Bazley against Temple for masses 3/2, 1 and 10 and charges −1/2, −1 and 4

In the 3D continuum (ħ = 1), three particles with masses 3/2, 1 and 10 and charges −1/2, −1 and 4 have
H = p₁²/3 + p₂²/2 + p₃²/20 + 1/(2r₁₂) − 2/r₁₃ − 4/r₂₃.
E is the bottom of the spectrum at zero total momentum.

Final and intermediate bounds are rounded outwards (lower ones down, upper ones up), with the masses around a fixed centre rounded up. Gaps come from the printed bounds.

1. Bazley's projection. Since p₃² = (p₁ + p₂)² = −p₁²/3 + p₂²/4 + (3/4)((4/3)p₁ + p₂)², the kinetic energy is at least that of masses 1.58 and 0.976 around a fixed centre. Without 1/(2r₁₂) the ground state is exp(−3.16r₁₃ − 3.904r₂₃), at −3.16 − 7.808 = −10.968, and the next level is 2.37 higher. That alone gives E ≥ −10.968. The bare ground state has ⟨r₁₂⟩ = 3/6.32 + 3/7.808 − (3·3.16² + 7·3.16·3.904 + 3·3.904²)/(2·7.064³) ≤ 0.6291, so by Cauchy–Schwarz 1/(2r₁₂) is at least (1/2)/0.6291 times its projector. That lifts this one state and leaves the next level where it is.
E ≥ −10.968 + min((1/2)/0.6291, 2.37) ≥ −10.1733. It also shows that H's second level is at least −8.598.

2. Unscreened exponents. For ψ = exp(−2.61r₁₃ − 3.64r₂₃),
Hψ/ψ = −9.898585 + 0.001/r₁₃ + 0.004/r₂₃ + 1/(2r₁₂) − 0.95004·cos θ, with θ the angle at 3.
1/r₁₃ has mean and standard deviation 2.61, and 1/r₂₃ has 3.64; cos θ has mean 0 and variance 1/3. These are independent. Particle 2's cloud has the potential 1/r − (3.64 + 1/r)e^(−7.28r), and ⟨1/r₁₂²⟩ = ∫k dk/((1 + k²/27.2484)(1 + k²/52.9984))².
⟨1/r₁₂⟩ = 2.61·3.64·(2.61² + 3·2.61·3.64 + 3.64²)/6.25³ ≈ 1.88976
⟨1/r₁₂²⟩ = 2·9.5004²·20.0617/6.4375² − 8·9.5004⁴·ln(3.64/2.61)/6.4375³ ≈ 6.12799, so Var(1/r₁₂) ≈ 2.5568
⟨1/(r₁₂r₁₃)⟩ = 2.61²·3.64·9.89/6.25² ≈ 6.27796, so their covariance is about 1.3457
⟨1/(r₁₂r₂₃)⟩ = 3.64²·2.61·8.86/6.25² ≈ 7.84363, so their covariance is about 0.96490
⟨cos θ/r₁₂⟩ = 9.5004²/6.25³ ≈ 0.36970
H's mean is −9.898585 + 0.001·2.61 + 0.004·3.64 + (1/2)·1.88976, between −8.9366 and −8.9365, so E ≤ −8.9365. Its variance, about (0.001·2.61)² + (0.004·3.64)² + 0.95004²/3 + (1/4)·2.5568 + 0.001·1.3457 + 0.004·0.96490 − 0.95004·0.36970, is at most 0.5943.
Temple's inequality, mean − variance/(second level − mean), gives E ≥ −8.9366 − 0.5943/(8.9365 − 8.598) ≥ −10.6923.

3. Screened exponents. For ψ = exp(−2.3r₁₃ − 3.6r₂₃),
Hψ/ψ = −10987/1200 − 71/(300r₁₃) − 0.04/r₂₃ + 1/(2r₁₂) − 0.828·cos θ.
1/r₁₃ has mean and standard deviation 2.3, and 1/r₂₃ has 3.6.
⟨1/r₁₂⟩ = 2.3·3.6·(2.3² + 3·2.3·3.6 + 3.6²)/5.9³ ≈ 1.737204
⟨1/r₁₂²⟩ = 2·8.28²·18.25/7.67² − 8·8.28⁴·ln(3.6/2.3)/7.67³ ≈ 5.200652, so Var(1/r₁₂) ≈ 2.1828
⟨1/(r₁₂r₁₃)⟩ = 2.3²·3.6·9.5/5.9² ≈ 5.197300, so their covariance is about 1.2017
⟨1/(r₁₂r₂₃)⟩ = 3.6²·2.3·8.2/5.9² ≈ 7.021706, so their covariance is about 0.76777
⟨cos θ/r₁₂⟩ = 8.28²/5.9³ ≈ 0.33381
H's mean is −10987/1200 − (71/300)·2.3 − 0.04·3.6 + (1/2)·1.737204, between −8.9756 and −8.9755, so E ≤ −8.9755. Its variance, about ((71/300)·2.3)² + (0.04·3.6)² + 0.828²/3 + (1/4)·2.1828 − (71/300)·1.2017 − 0.04·0.76777 − 0.828·0.33381, is at most 0.4998.
Temple's inequality gives E ≥ −8.9756 − 0.4998/(8.9755 − 8.598) ≥ −10.2996.

4. Retuned exponents, aimed at Temple's bound. For ψ = exp(−2.42r₁₃ − 3.6r₂₃),
Hψ/ψ = −1405943/150000 − 217/(1500r₁₃) − 0.04/r₂₃ + 1/(2r₁₂) − 0.8712·cos θ.
1/r₁₃ has mean and standard deviation 2.42, and 1/r₂₃ has 3.6.
⟨1/r₁₂⟩ = 2.42·3.6·(2.42² + 3·2.42·3.6 + 3.6²)/6.02³ ≈ 1.79507
⟨1/r₁₂²⟩ = 2·8.712²·18.8164/7.1036² − 8·8.712⁴·ln(3.6/2.42)/7.1036³ ≈ 5.54170, so Var(1/r₁₂) ≈ 2.3194
⟨1/(r₁₂r₁₃)⟩ = 2.42²·3.6·9.62/6.02² ≈ 5.59648, so their covariance is about 1.2524
⟨1/(r₁₂r₂₃)⟩ = 3.6²·2.42·8.44/6.02² ≈ 7.30415, so their covariance is about 0.84190
⟨cos θ/r₁₂⟩ = 8.712²/6.02³ ≈ 0.34789
H's mean is −1405943/150000 − (217/1500)·2.42 − 0.04·3.6 + (1/2)·1.79507, between −8.9696 and −8.9695, so E ≤ −8.9695. Its variance, about ((217/1500)·2.42)² + (0.04·3.6)² + 0.8712²/3 + (1/4)·2.3194 − (217/1500)·1.2524 − 0.04·0.84190 − 0.8712·0.34789, is at most 0.4583.
Temple's inequality gives E ≥ −8.9696 − 0.4583/(8.9695 − 8.598) ≥ −10.2033.

Result: −10.1733 ≤ E ≤ −8.9755. Relative to the trial state's total binding, 8.9755, the gaps are 22.2% (no repulsion), 13.3% (Bazley), 19.1% (Temple, unscreened exponents), 14.8% (Temple, screened exponents) and 13.7% (Temple, retuned exponents). A large basis gives −8.9895 (uncertified), 1.1838 above the lower bound and 0.014 below the upper. By Eckart's inequality, the ground state's weight in exp(−2.3r₁₃ − 3.6r₂₃) is at least (8.9755 − 8.598)/(10.1733 − 8.598) ≥ 0.23.

Second case. Three particles with masses 3/2, 1 and 10 and charges −3/4, −1 and 4 have
H = p₁²/3 + p₂²/2 + p₃²/20 + 3/(4r₁₂) − 3/r₁₃ − 4/r₂₃.

1. Bazley's projection. Since p₃² = (p₁ + p₂)² = p₁²/10 − p₂²/9 + (10/9)(0.9p₁ + p₂)², the kinetic energy is at least that of masses 1.48 and 1.02 around a fixed centre. Without 3/(4r₁₂) the ground state is exp(−4.44r₁₃ − 4.08r₂₃), at −6.66 − 8.16 = −14.82, and the next level is 4.995 higher. That alone gives E ≥ −14.82. The bare ground state has ⟨r₁₂⟩ = 3/8.88 + 3/8.16 − (3·4.44² + 7·4.44·4.08 + 3·4.08²)/(2·8.52³) ≤ 0.5148, so by Cauchy–Schwarz 3/(4r₁₂) is at least (3/4)/0.5148 times its projector.
E ≥ −14.82 + min((3/4)/0.5148, 4.995) ≥ −13.364. It also shows that H's second level is at least −9.825.

2. Unscreened exponents. For ψ = exp(−3.91r₁₃ − 3.64r₂₃),
Hψ/ψ = −7888631/600000 − 7/(3000r₁₃) + 0.004/r₂₃ + 3/(4r₁₂) − 1.42324·cos θ, with θ the angle at 3.
1/r₁₃ has mean and standard deviation 3.91, and 1/r₂₃ has 3.64; cos θ has mean 0 and variance 1/3. These are independent. Particle 2's cloud has the potential 1/r − (3.64 + 1/r)e^(−7.28r), and ⟨1/r₁₂²⟩ = ∫k dk/((1 + k²/61.1524)(1 + k²/52.9984))².
⟨1/r₁₂⟩ = 3.91·3.64·(3.91² + 3·3.91·3.64 + 3.64²)/7.55³ ≈ 2.355755
⟨1/r₁₂²⟩ = 2·14.2324²·28.5377/2.0385² − 8·14.2324⁴·ln(3.91/3.64)/2.0385³ ≈ 9.473708, so Var(1/r₁₂) ≈ 3.9241
⟨1/(r₁₂r₁₃)⟩ = 3.91²·3.64·11.19/7.55² ≈ 10.92424, so their covariance is about 1.7132
⟨1/(r₁₂r₂₃)⟩ = 3.64²·3.91·11.46/7.55² ≈ 10.41526, so their covariance is about 1.8403
⟨cos θ/r₁₂⟩ = 14.2324²/7.55³ ≈ 0.47067
H's mean is −7888631/600000 − (7/3000)·3.91 + 0.004·3.64 + (3/4)·2.355755, between −11.376 and −11.375, so E ≤ −11.375. Its variance, about ((7/3000)·3.91)² + (0.004·3.64)² + 1.42324²/3 + (9/16)·3.9241 − 0.0035·1.7132 + 0.006·1.8403 − 2.13486·0.47067, is at most 1.884.
Temple's inequality, mean − variance/(second level − mean), gives E ≥ −11.376 − 1.884/(11.375 − 9.825) ≥ −12.592.

3. Screened exponents. For ψ = exp(−3.6r₁₃ − 3.4r₂₃),
Hψ/ψ = −11.326 − 0.24/r₁₃ − 0.26/r₂₃ + 3/(4r₁₂) − 1.224·cos θ.
1/r₁₃ has mean and standard deviation 3.6, and 1/r₂₃ has 3.4.
⟨1/r₁₂⟩ = 3.6·3.4·(3.6² + 3·3.6·3.4 + 3.4²)/7³ ≈ 2.18536
⟨1/r₁₂²⟩ = 2·12.24²·24.52/1.4² − 8·12.24⁴·ln(3.6/3.4)/1.4³ ≈ 8.15201, so Var(1/r₁₂) ≈ 3.3762
⟨1/(r₁₂r₁₃)⟩ = 3.6²·3.4·10.4/7² ≈ 9.35236, so their covariance is about 1.4851
⟨1/(r₁₂r₂₃)⟩ = 3.4²·3.6·10.6/7² ≈ 9.00264, so their covariance is about 1.5724
⟨cos θ/r₁₂⟩ = 12.24²/7³ ≈ 0.43679
H's mean is −11.326 − 0.24·3.6 − 0.26·3.4 + (3/4)·2.18536, between −11.435 and −11.434, so E ≤ −11.434. Its variance, about (0.24·3.6)² + (0.26·3.4)² + 1.224²/3 + (9/16)·3.3762 − 0.36·1.4851 − 0.39·1.5724 − 1.836·0.43679, is at most 1.977.
Temple's inequality gives E ≥ −11.435 − 1.977/(11.434 − 9.825) ≥ −12.664.

4. Retuned exponents, aimed at Temple's bound. For ψ = exp(−3.8r₁₃ − 3.53r₂₃),
Hψ/ψ = −7433297/600000 − 13/(150r₁₃) − 0.117/r₂₃ + 3/(4r₁₂) − 1.3414·cos θ.
1/r₁₃ has mean and standard deviation 3.8, and 1/r₂₃ has 3.53.
⟨1/r₁₂⟩ = 3.8·3.53·(3.8² + 3·3.8·3.53 + 3.53²)/7.33³ ≈ 2.286896
⟨1/r₁₂²⟩ = 2·13.414²·26.9009/1.9791² − 8·13.414⁴·ln(3.8/3.53)/1.9791³ ≈ 8.928109, so Var(1/r₁₂) ≈ 3.6982
⟨1/(r₁₂r₁₃)⟩ = 3.8²·3.53·10.86/7.33² ≈ 10.30300, so their covariance is about 1.6128
⟨1/(r₁₂r₂₃)⟩ = 3.53²·3.8·11.13/7.33² ≈ 9.808898, so their covariance is about 1.7362
⟨cos θ/r₁₂⟩ = 13.414²/7.33³ ≈ 0.45688
H's mean is −7433297/600000 − (13/150)·3.8 − 0.117·3.53 + (3/4)·2.286896, between −11.416 and −11.415, so E ≤ −11.415. Its variance, about ((13/150)·3.8)² + (0.117·3.53)² + 1.3414²/3 + (9/16)·3.6982 − 0.13·1.6128 − 0.1755·1.7362 − 2.0121·0.45688, is at most 1.526.
Temple's inequality gives E ≥ −11.416 − 1.526/(11.415 − 9.825) ≥ −12.376.

Result: −12.376 ≤ E ≤ −11.434. Relative to the trial state's total binding, 11.434, the gaps are 29.6% (no repulsion), 16.9% (Bazley), 10.1% (Temple, unscreened exponents), 10.8% (Temple, screened exponents) and 8.2% (Temple, retuned exponents). A large basis gives −11.462 (uncertified). By Eckart's inequality, the ground state's weight in exp(−3.6r₁₃ − 3.4r₂₃) is at least (11.434 − 9.825)/(12.376 − 9.825) ≥ 0.63.